The transverse-field Ising model on a 10-site fragment of the square lattice, at Γ = 1

With Pauli matrices on 10 sites, H = C − Γ Σ Xᵢ and C = Σ J ZᵢZⱼ over 11 bonds:
J = 2 on 4–7, 6–9, 9–10
J = 1 on 1–3, 2–3, 4–5, 5–8
J = −1 on 3–4, 6–7, 7–8, 7–10
Bound the lowest energy E₀.

Bounds are rounded outwards (lower ones down, upper ones up), and the values g(b) are rounded down before they are summed. Errors come from the printed bounds.

C is least, −12, in 6 configurations, such as {3,4,9} down, which frustrates 5–8. So −12 − 10×1 = −22 ≤ E₀ ≤ −12. Give each site half of its bonds' energy, of size at most ½Σ|J|. Xᵢ anticommutes with that, so E₀ ≥ −2×√(1² + 0.5²) − 2×√(1² + 1²) − 3×√(1² + 1.5²) − 2×√(1² + 2²) − √(1² + 2.5²) ≥ −17.638.

No off-diagonal element is positive, so E₀ ≥ min Hψ/ψ over configurations, for any ψ > 0 (Barta). Take ψ = r^(C/2) with r = 0.694. If flipping site i raises C by 2bᵢ, then Hψ/ψ = Σ g(bᵢ) with g(b) = −b/2 − 0.694ᵇ, which is at least −2.661 at b = 5, −2.232 at 4, −1.835 at 3, −1.482 at 2, −1.194 at 1, −1 at 0, −0.941 at −1, −1.077 at −2, −1.492 at −3, −2.311 at −4, −3.712 at −5. The worst configuration at each value of C:
C | configurations | down spins of the worst | Hψ/ψ
−12 | 6 | {3,4,9} | g(5) + 2g(4) + 3g(3) + 2g(1) + 2g(0) ≥ −17.018
−10 | 20 | {1,3,4,9} | g(5) + 2g(4) + 2g(3) + 2g(1) + 2g(0) + g(−1) ≥ −16.124
−8 | 32 | {1,2,3,4,9} | g(5) + 2g(4) + 2g(3) + 2g(0) + 3g(−1) ≥ −15.618
−6 | 68 | {4,9} | g(5) + g(4) + 2g(3) + g(2) + 2g(0) + 2g(−1) + g(−3) ≥ −15.419
−4 | 138 | {3,4} | g(5) + g(4) + g(3) + 2g(1) + 2g(0) + 2g(−1) + g(−4) ≥ −15.309
−2 | 168 | {3,4,7,9} | g(4) + g(3) + 4g(1) + 2g(0) + g(−2) + g(−5) ≥ −15.632
0 | 160 | {1,2,4,5,7,9} | g(4) + 5g(1) + 2g(0) + g(−4) + g(−5) ≥ −16.225
2 | 168 | {1,4,5,7,9} | g(4) + 3g(1) + 2g(0) + 2g(−1) + g(−4) + g(−5) ≥ −15.719
4 | 138 | {4,5,7,9} | g(4) + 2g(1) + 2g(0) + 2g(−1) + g(−3) + g(−4) + g(−5) ≥ −16.017
6 | 68 | {3,4,7} | g(3) + 2g(1) + 2g(0) + g(−2) + 2g(−3) + g(−4) + g(−5) ≥ −16.307
8 | 32 | {1,2,4,5,7} | 3g(1) + 2g(0) + 2g(−3) + 2g(−4) + g(−5) ≥ −16.9
10 | 20 | {1,4,5,7} | g(1) + 2g(0) + 2g(−1) + 2g(−3) + 2g(−4) + g(−5) ≥ −16.394
12 | 6 | {4,5,7} | 2g(0) + 2g(−1) + 3g(−3) + 2g(−4) + g(−5) ≥ −16.692
So Barta's bound is E₀ ≥ −17.018.

The eigenvector certifies −15.46145 ≤ E₀ ≤ −15.46144. It has mean X ≈ 0.55, and weight ≈ 0.52 on the 6 minima of C. Optimized Barta and Rayleigh bounds, with sizes counted after symmetry, and errors from that upper end relative to the 3.46144 that it gains below −12:
  log ψ ∝ C (1 parameter): −17.007 (45%) and −15.007 (13%)
  a weight per bond (8 parameters): −16.674 (35%) and −15.146 (9.1%)
  + ZᵢZⱼ at distance 2 (18 parameters, 0.1 s): −15.816 (10%) and −15.368 (2.7%)
  + all ZᵢZⱼ (30 parameters, 0.1 s): −15.715 (7.3%) and −15.423 (1.1%)
  + any function of each bᵢ (35 parameters, 0.2 s): −15.595 (3.9%) and −15.434 (0.79%)
Minimizing ⟨H⟩ subject only to ⟨O†O⟩ ≥ 0 needs no enumeration. It gives −15.845 (11%; 98 moments) with O spanned by 1 and single Paulis, −15.845 (11%; 167 moments) with bond ZZ too and −15.488 (0.77%; 751 moments, 0.4 s) with all bond strings.

The two simple lower bounds at other fields, each retuned, with wC shared out among the sites and the rest bounded by C's minimum:
Γ | w | anticommutation ≥ | r | Barta ≥ | E₀ ≤
0.25 | 0.3 | −13.40 | 0.503 | −12.89 | −12.48
3 | 1 | −33.59 | 0.8544 | −33.31 | −31.72
10 | 1 | −101.17 | 0.9515 | −101.07 | −100.50